Lower bounds from smaller clusters, for charges (+3, −1, −2, −1) of masses (3, 3, 3, 1) in a plane

Four point charges move in a continuous plane, with H = Σ pᵢ²/2mᵢ + Σᵢ<ⱼ qᵢqⱼ/rᵢⱼ and ħ = 1. Particles 1 to 4 have charges +3, −1, −2, −1 and masses 3, 3, 3, 1. E is the bottom of the spectrum, at zero total momentum. Labels such as 12 name groups of particles. Bound E by splitting H.

Bounds are rounded outwards (lower ones down, upper ones up). Gaps, and percentages of them, come from the printed numbers.

If H is split into pieces, E is at least the sum of their ground energies. An attraction −g/r with kinetic energy νk²/2, where the momentum k is conjugate to the separation, has the ground energy −2g²/ν. An isolated pair has ν = 1/mᵢ + 1/mⱼ:
attracting pairs | g | ν | energy alone
12 | 3 | 2/3 | −27
13 | 6 | 2/3 | −108
14 | 3 | 4/3 | −13.5

Drop the repulsions (23, 24, 34) and divide each particle's kinetic energy equally among its attractions. Rounded down, the pairs get ν₁₂ = ν₁₃ = 4/9; ν₁₄ = 10/9, so E ≥ −2[9/(4/9) + 36/(4/9) + 9/(10/9)] = −218.70. Better, particle 1 gives all to 13. Then ν₁₂ = 1/3; ν₁₃ = 2/3; ν₁₄ = 1, and E ≥ −2[9/(1/3) + 36/(2/3) + 9/1] = −180.00.

At zero total momentum p₁ can be eliminated, and any combination Σcₙpₙ with cⱼ − cᵢ = 1 (and c₁ = 0) is conjugate to the separation of i and j. A semidefinite program picks
k₁₂ = p₂ + 0.13p₃ + 0.27p₄, ν₁₂ = 0.558
k₁₃ = 0.39p₂ + p₃ + 0.42p₄, ν₁₃ = 0.651
k₁₄ = 0.06p₂ + 0.03p₃ + p₄, ν₁₄ = 1.169
To three decimals, Σνk² is 0.661p₂² + 0.661p₃² + 1.325p₄² + 0.657p₂·p₃ + 0.655p₂·p₄ + 0.656p₃·p₄, and twice the kinetic energy is 0.667p₂² + 0.667p₃² + 1.333p₄² + 0.667p₂·p₃ + 0.667p₂·p₄ + 0.667p₃·p₄. Unrounded, the latter minus the former is positive semidefinite. So E ≥ −2[9/0.558 + 36/0.651 + 9/1.169] ≥ −158.26.

A triple can also keep part of a repulsion. Each takes a positive part of the kinetic form, which fixes its three ν (rounded here, with their shares of the isolated values; the rest of each is spent in triples that lack that pair). Its energy is at least inf (hφ)/φ for its Hamiltonian h and any φ > 0 (Barta). Here log φ is a polynomial of 255 terms in compactified distances, and Bernstein expansions verify the infimum. With optimized shares:
123: potential −2.52/r₁₂ − 5.22/r₁₃ + 2/r₂₃, with ν₁₂ = 0.4981 (75%), ν₁₃ = 0.5798 (87%), ν₂₃ = 0.4660 (70%). Its pair 13 alone would have −93.99, and the triple is above −97.508.
124: potential −0.48/r₁₂ − 0.99/r₁₄ + 1/r₂₄, with ν₁₂ = 0.1624 (24%), ν₁₄ = 0.6907 (52%), ν₂₄ = 0.5135 (39%). Its pair 14 alone would have −2.838, and the triple is above −2.874.
134: potential −0.78/r₁₃ − 2.01/r₁₄ + 2/r₃₄, with ν₁₃ = 0.08674 (13%), ν₁₄ = 0.57602 (43%), ν₃₄ = 0.39419 (30%). Its pair 13 alone would have −14.03, and the triple is above −14.154.
So E ≥ −97.508 − 2.874 − 14.154 ≥ −114.54.

From above, 200 correlated Gaussians give E ≤ −113.55, in ball arithmetic. Relative to that energy:
pieces | E ≥ | gap | seconds
pairs, equal shares | −218.70 | 93% | –
pairs, tuned shares | −180.00 | 59% | –
pairs, mixed momenta | −158.26 | 39% | 0.05
triples | −114.54 | 0.87% | 81
Thus −114.54 ≤ E ≤ −113.55, from the row for triples. Triples close 98% of the gap that pairs leave.

The rest is uncertified. The triples' own trial energies add up to −113.74, so up to about 81% of their gap comes from bounding them, and the rest from the splitting. With the repulsions dropped, the best triples would give about −156. In the Gaussian state the repulsion is 17.6 (23), 0.0830 (24) and 0.169 (34), or 40% of the pairs' gap of 44.71. Each triple's mean in that state exceeds its bound. The last column is the loss, relative to |E|, of the best splitting without that triple and its copies.
triple | mean | excess, over all copies | loss without it
123 | −96.922 | 0.586 | 24%
124 | −2.681 | 0.193 | 1.8%
134 | −13.953 | 0.201 | 8.9%

The relaxations' optimal ⟨1/r⟩, beside the Gaussian state's:
pairs | coupling | pairs' optimum | triples' optimum | Gaussians
12 | −3 | 21.5 | 10 | 10.6
13 | −6 | 36.9 | 35 | 35.5
14 | −3 | 10.3 | 0.70 | 0.0847
23 | +2 | dropped | 8.4 | 8.79
24 | +1 | dropped | not resolved | 0.0830
34 | +2 | dropped | 0.55 | 0.0843